Barta bounds for the even (2,0) level of charges 2 and −1 in a plane at R = 5

An electron in ℝ² has H = −½Δ − 2/r_A + 1/r_B in atomic units, with A and B fixed 5 apart. With ξ = (r_A+r_B)/5 and η = (r_B−r_A)/5, the even (2,0) state is f(ξ)g(η), where f has 2 nodes and g has no node. We enclose its energy E without any integral.

Bounds are rounded outwards (lower ones down, upper ones up). Gaps come from the printed bounds.

For E = −(2/25)p², 2r_Ar_B(H−E) acts on fg as the sum of
X = −(ξ²−1)∂² − ξ∂ + p²(ξ²−1) − 5ξ and Y = −(1−η²)∂² + η∂ + p²(1−η²) − 15η.
X's third eigenvalue α and Y's lowest β grow with p and cancel at this level, so α + β ≥ 0 at some p proves E ≥ −(2/25)p². Barta's inequality, applied between the nodes, keeps them within the ranges of Xf/f and Yg/g for trial functions with the right numbers of nodes. These ratios have poles unless Xf and Yg vanish at the nodes.

From below, take p = 1.6098, t = (ξ−1)/(ξ+1) in [0,1), and f = (ξ+1)^(1.053) e^(−1.6098ξ)h(t). Then Xf/f has the term (3.2196×1.553 − 5)ξ ≥ 0.0000388, and the rest is −3.9167 − 0.5823t − [t(1−t)²h″ + (0.5 − 6.3332t − 0.606t²)h′]/h. Put h = (t−0.03555)(t−0.27063)exp(∫v dt) with v = ℓ + (t−0.03555)(t−0.27063)(0.0132), where ℓ ≈ 0.1084 + 0.0290t has the least degree that makes Xf vanish at 0.03555 and 0.27063. That makes the rest
11.9412 − 0.0074t − 0.0303t² + 0.1200t³ − 0.0703t⁴ − 0.0023t⁵ − 0.0003t⁶ − 0.0002t⁷,
whose turning and end values are 11.9412 at t = 0, 11.9389 at 0.31, 11.9504 at 0.98 and 11.9504 at 1. Adding the ξ term's 0.0000388, α ≥ 11.938.
Put g = exp(∫v dη) with v = 3.8717 − 1.0695η + 0.2617η². Then Yg/g = 2.5915 − 15η − 2.5915η² − (1−η²)(13.9206 − 7.7582η + 3.1703η² − 0.5598η³ + 0.0685η⁴) + η(3.8717 − 1.0695η + 0.2617η²)
= −11.3291 − 3.3701η + 7.0893η² − 6.9367η³ + 3.1018η⁴ − 0.5598η⁵ + 0.0685η⁶,
whose turning and end values are 9.7971 at η = −1, −11.9357 at 0.61, −11.9345 at 0.77, −11.9364 at 0.97 and −11.9361 at 1. So β ≥ −11.937, α + β ≥ 0.001, and E ≥ −(2/25)(1.6098)² ≥ −0.20732. Here and below, coefficients are shown rounded, but each step and value uses the exact ones.

From above, take p = 1.593, and f = (ξ+1)^(1.069) e^(−1.593ξ)h(t). Then Xf/f has the term (3.186×1.569 − 5)ξ ≤ −0.001166, and the rest is −3.940 − 0.608t − [t(1−t)²h″ + (0.5 − 6.234t − 0.638t²)h′]/h. Put h = (t−0.036)(t−0.2731)exp(∫v dt) with v = ℓ + (t−0.036)(t−0.2731)(0.009), where ℓ ≈ 0.111 + 0.011t has the least degree that makes Xf vanish at 0.036 and 0.2731. That makes the rest
11.724 + 0.129t − 0.275t² + 0.113t³ − 0.046t⁴ − 0.002t⁵ + (2×10⁻⁵)t⁶ − (8×10⁻⁵)t⁷,
whose turning and end values are 11.724 at t = 0, 11.741 at 0.27 and 11.643 at 1. Adding the ξ term's −0.001166, α ≤ 11.74.
Put g = exp(∫v dη) with v = 9.222 − 11.768η + 5.778η². Then Yg/g = 2.538 − 15η − 2.538η² − (1−η²)(73.277 − 205.493η + 245.055η² − 135.991η³ + 33.385η⁴) + η(9.222 − 11.768η + 5.778η²)
= −70.740 + 199.715η − 186.084η² − 63.724η³ + 211.670η⁴ − 135.991η⁵ + 33.385η⁶,
whose turning and end values are −11.768 at η = −1, −205.665 at −0.64, −11.797 at 0.81, −11.873 at 0.93 and −11.768 at 1. So β ≤ −11.76, α + β ≤ −0.02, and E ≤ −(2/25)(1.593)² ≤ −0.2030.

At p = 1.6098, α's floor 11.938 becomes 5.73 with the node 0.03555 at 0.02555, −30.69 with the node 0.03555 at 0.04555, −2.56 with the node 0.27063 at 0.26063, 10.70 with the node 0.27063 at 0.28063 and 11.890 without the coefficient 0.0132. At p = 1.6098, β's floor −11.937 becomes −15.81 without the coefficient 3.8717, −15.42 without the coefficient −1.0695 and −12.20 without the coefficient 0.2617. Without (ξ+1)^(1.053), Xf/f would fall like −3.3902ξ and give no bound.

Tuning p, the nodes and the polynomials in the two exponents, of the listed degrees in t and η, gives these bounds on E. It starts from a fit to the finite-difference results below. The slack is how far the floors lie under α and β at the true p.
degrees | lower | upper | gap/(−E) | slack under α, β | time
2, 0 | −0.278 | none | – | 0.005, 3 | 0.1 s
2, 1 | −0.210 | −0.054 | 75% | 0.005, 0.09 | 0.2 s
3, 2 | −0.208 | −0.182 | 13% | 0.0003, 0.009 | 0.1 s
3, 3 | −0.2073 | −0.2037 | 1.7% | 0.0003, 0.001 | 0.1 s
4, 4 | −0.20725 | −0.20662 | 0.30% | 2×10⁻⁵, 0.002 | 0.1 s
5, 6 | −0.207212 | −0.207184 | 0.014% | 1×10⁻⁶, 3×10⁻⁵ | 0.2 s
6, 8 | −0.2072111 | −0.2072073 | 0.0018% | <10⁻⁶, 2×10⁻⁵ | 0.4 s

Finite differences, uncertified, give E ≈ −0.207211 and α = −β ≈ 11.94, with f vanishing at t ≈ 0.036 and 0.271. At degree 3, the best Yg/g touches its floor at 0.61 (weight 0.11) and 0.96 (weight 0.89), the weights being the Lagrange multipliers of the search for the highest floor. As a distribution these have ⟨η⟩ = 0.92 and ⟨η²⟩ = 0.86, against the true 0.92 and 0.86.